Weighted clusters for the spin-1/2 ring-exchange model on a modulated square lattice, J = (0.4, 1, 0.8, 1), K = 0.5

Spins 1/2 sit on an infinite square lattice with a periodic pattern of couplings. Its 2D cell has four sites (A1, A2, B1, B2), and B2(−1,0) is B2 shifted by (−1,0) cells. Each cell's eight bonds form four symmetry classes:
class 1, J₁ = 0.4: A1–A2 (making dimers)
class 2, J₂ = 1: B1–B2, B1–B2(−1,0) (making chains)
class 3, J₃ = 0.8: A1–A2(−1,0) (making dimers)
class 4, J₄ = 1: A1–B1, A1–B2(−1,−1), A2–B1(0,−1), A2–B2 (making chains)
H = Σ J Sᵢ·Sⱼ + K Σ R counts each bond once, with K = 0.5 and ħ = 1. Each cell has a term R on the rings A1–A2(−1,0)–B1(−1,−1)–B2(−1,−1) and A1–A2(−1,0)–B2(−1,0)–B1. It is the cyclic permutation of the four spins plus its inverse. Bound the ground-state energy per site, e.

Bounds are rounded outwards (lower ones down, upper ones up). Unless stated otherwise, gaps and percentages come from the printed numbers.

Let c₁, c₂, c₃, c₄ be the means of ⟨S·S⟩ over each class and r that of ⟨R⟩ over the rings. Then e = 0.1 c₁ + 0.5 c₂ + 0.2 c₃ + c₄ + 0.25 r. One bond has S·S = −3/4, 1/4 at total spin 0, 1, with levels −0.3, 0.1 in class 1; −0.75, 0.25 in classes 2 and 4; −0.6, 0.2 in class 3. R lies between −2 and 2. Term by term, e ≥ −(1/4) × 0.3 − (3/2) × 0.75 − (1/4) × 0.6 − (1/2) × 1 = −1.8500.

Any state bounds e from above. These repeat a unit along the given cell vectors, perhaps with commuting or disjoint gates on top, so that interval arithmetic can evaluate them on the infinite lattice.
optimized unit | repeated by | e ≤
eight unentangled spins | (1,2) (1,0) | −0.45 + 10⁻⁶
one 16-site cluster | (2,0) (0,2) | −0.6140
one 16-site cluster joined by three 4-site gates | (2,0) (0,2) | −0.6539

For Anderson's cluster bound, spread one cell's total couplings, 0.4 for c₁, 2 for c₂, 0.8 for c₃, 4 for c₄ and 1 for r, over the matching terms in a cluster, to make an operator W. Averaged over its symmetry copies, ⟨W⟩ = 4e in the ground state, so e ≥ λ/4 for its lowest eigenvalue λ. The weights can be tuned, and other terms added with weights that cancel over equivalent places, since neither changes that average. These are six of 50 clusters tried with tuned weights, each the best trade-off of bound and simplicity in its size range, except IV, picked as a weaker contrast:
I, A1 with its four neighbours and two further sites: A1, A2(−1,0), A2, B1, B2(−1,−1), B2(−1,0), B1(−1,−1)
II, B1 with its four neighbours and four further sites: B1, A1, A2(0,1), B2, B2(−1,0), A2(−1,0), A1(1,1), A1(−1,0), A2(1,1)
III, a class-4 bond with its six neighbours and three further sites: A1, B1, A2(−1,0), B2(−1,0), A2, B2, A2(0,1), B2(−1,−1), A1(0,1), A1(1,1), B1(−1,−1)
IV, a class-1 bond with its six neighbours and four further sites: A1, A2, A1(1,0), A2(−1,0), B1, B2, B1(0,−1), B2(−1,−1), B1(1,0), B2(−1,0), B2(0,−1), B1(−1,−1)
V, B1 with its four neighbours and eight further sites: B1, A1, A2(0,1), B2, B2(−1,0), A2(−1,0), A1(1,1), A2, A1(0,1), B2(0,1), B2(−1,−1), B1(1,1), B1(−1,−1)
VI, a class-1 bond with its six neighbours and eight further sites: A1, A2, A1(1,0), A2(−1,0), B1, B2, B1(0,−1), B2(−1,−1), B1(1,0), B2(−1,0), B2(0,−1), B1(−1,−1), A1(0,−1), A2(0,1), A1(1,1), A2(−1,−1)

The table has certified lower bounds on e, with the number of free weights in brackets. The gap is from a row's best bound to the best trial state's energy, relative to 0.7164, that state's depth below the infinite-temperature energy 0.0625.
cluster | sites | bonds by class | equal weights | tuned weights | added pair terms | added four-site terms | gap | seconds
I | 7 | 1+2+1+4 | −0.8514 | −0.8500 (1) | −0.8500 (3) | −0.8500 (11) | 27% | 0.1
II | 9 | 2+2+2+4 | −0.8521 | −0.8162 (1) | −0.7893 (3) | none free | 19% | 0.2
III | 11 | 2+3+2+8 | −0.8329 | −0.7679 (13) | −0.7474 (35) | not run | 13% | 2
IV | 12 | 1+6+2+8 | −0.8188 | −0.8111 (2) | −0.8110 (4) | −0.8098 (12) | 22% | 0.8
V | 13 | 2+4+2+10 | −0.8080 | −0.7524 (6) | −0.7382 (18) | not run | 12% | 3
VI | 16 | 1+6+4+12 | −0.7739 | −0.7242 (5) | −0.7168 (11) | not run | 8.8% | 19
On VI, tuned weights close 41% of the gap from −0.7739 and added pair terms 6.2%. The 11 sites of III beat the 12 of IV by 0.0624.

Number the sites of VI from 1 to 16. Each row's terms share its weight evenly.
for | terms | equal weight | mean in a ground state of that W | tuned weight
c₁ | 1–2 | 0.4 | −0.510 | 0.4
c₂ | 5–6, 7–8 | 2/3 | −0.146 | 0.8
c₂ | 5–10, 6–9, 7–11, 8–12 | 4/3 | −0.379 | 1.2
c₃ | 1–4, 2–3 | 0.4 | −0.045 | 0.75
c₃ | 13–16, 14–15 | 0.4 | −0.406 | 0.05
c₄ | 1–5, 1–8, 2–6, 2–7 | 4/3 | −0.107 | 2.2
c₄ | 3–9, 3–11, 4–10, 4–12 | 4/3 | −0.377 | 0.67
c₄ | 5–14, 6–15, 7–13, 8–16 | 4/3 | −0.245 | 1.13
r | 1–4–10–5, 1–4–12–8, 3–2–6–9, 3–2–7–11 | 2/3 | −1.032 | 0.7
r | 13–16–8–7, 15–14–5–6 | 1/3 | −1.346 | 0.3
Equal weights let c₄ be −0.377 on 3–9 but −0.107 on the equivalent 1–5. Tuning gives these two terms the weights 0.17 and 0.55, and both means become −0.265 in a mixture of the tuned W's lowest states. For total Sᶻ = 0, 1, 2, 3, 4, W's lowest levels are −2.8968, −2.8968, −2.8675, −2.7933, −2.6868, and no other sector goes below the least of them. With these rounded weights, interval Cholesky factorization proves W ≥ −2.8968, so e ≥ −0.7242.

That optimum still tells apart operators that the lattice makes equivalent. Added terms equalize the sets (a), (b) and (c) in turn, each the best of up to four tried, using four of the six further free weights.
set | added terms | mean just before its turn | weight
(a) | S·S on 1–10, 1–12, 2–9, 2–11 | 0.158 | 0.1
(a) | S·S on 3–6, 3–7, 4–5, 4–8 | 0.139 | −0.88
(a) | S·S on 5–15, 6–14, 7–16, 8–13 | 0.183 | 0.78
(b) | S·S on 3–5, 3–8, 4–6, 4–7 | −0.052 | 0.11
(b) | S·S on 9–14, 10–15, 11–16, 12–13 | −0.138 | −0.11
(c) | S·S on 5–8, 6–7 | 0.053 | 0.24
(c) | S·S on 9–11, 10–12 | 0.020 | −0.24
The ten earlier weights are now 0.4, 1.11, 0.89, 0.36, 0.44, 2.04, 0.44, 1.52, 0.65, 0.35. With this rounding, W ≥ −2.8711, so e ≥ −0.7178, a gain of 0.0064. With unrounded weights, the three steps bring 72%, 12% and 16% of the gain. The table's −0.7168 comes from a separate certificate, with all eleven free weights tuned to seven decimals.

The best lower bound is the table's entry for VI with added pair terms, whose certificate isn't printed. So −0.7168 ≤ e ≤ −0.6539, which is 0.2039 to 0.2668 below the unentangled state's −0.45. Diagonalizing 16 sites with periods (2,0) (1,2) gives an uncertified −0.6992.
uncertified mean | optimum of cluster VI | best trial state | difference × coefficient in e
c₁ | −0.2207 | −0.1718 | 0.0049
c₂ | −0.2172 | −0.2482 | −0.0155
c₃ | −0.2160 | −0.2178 | −0.0004
c₄ | −0.2731 | −0.2793 | −0.0062
r | −1.0788 | −0.7592 | 0.0799
The last column adds up to 0.0627, which differs from cluster VI's gap of 0.0629 owing to rounding.

Retuning cluster V, without added terms, at other values of K gives these bounds, beside some of its uncertified means:
K | e ≥ | r
−0.1 | −0.6827 | 0.67
0.1 | −0.6354 | 0.20
0.3 | −0.6571 | −0.66
0.7 | −0.8818 | −1.38
0.9 | −1.0254 | −1.48
1.3 | −1.3324 | −1.57
Used as a trial state at another K, the original ground state has energy e + (0.5 r)(K − 0.5), which can't be below that row's bound. Since e ≤ −0.6539, K = 1.3 gives r ≥ (−1.3324 + 0.6539)/0.4 ≥ −1.697 and K = 0.1 gives r ≤ (−0.6354 + 0.6539)/(−0.2) ≤ −0.092.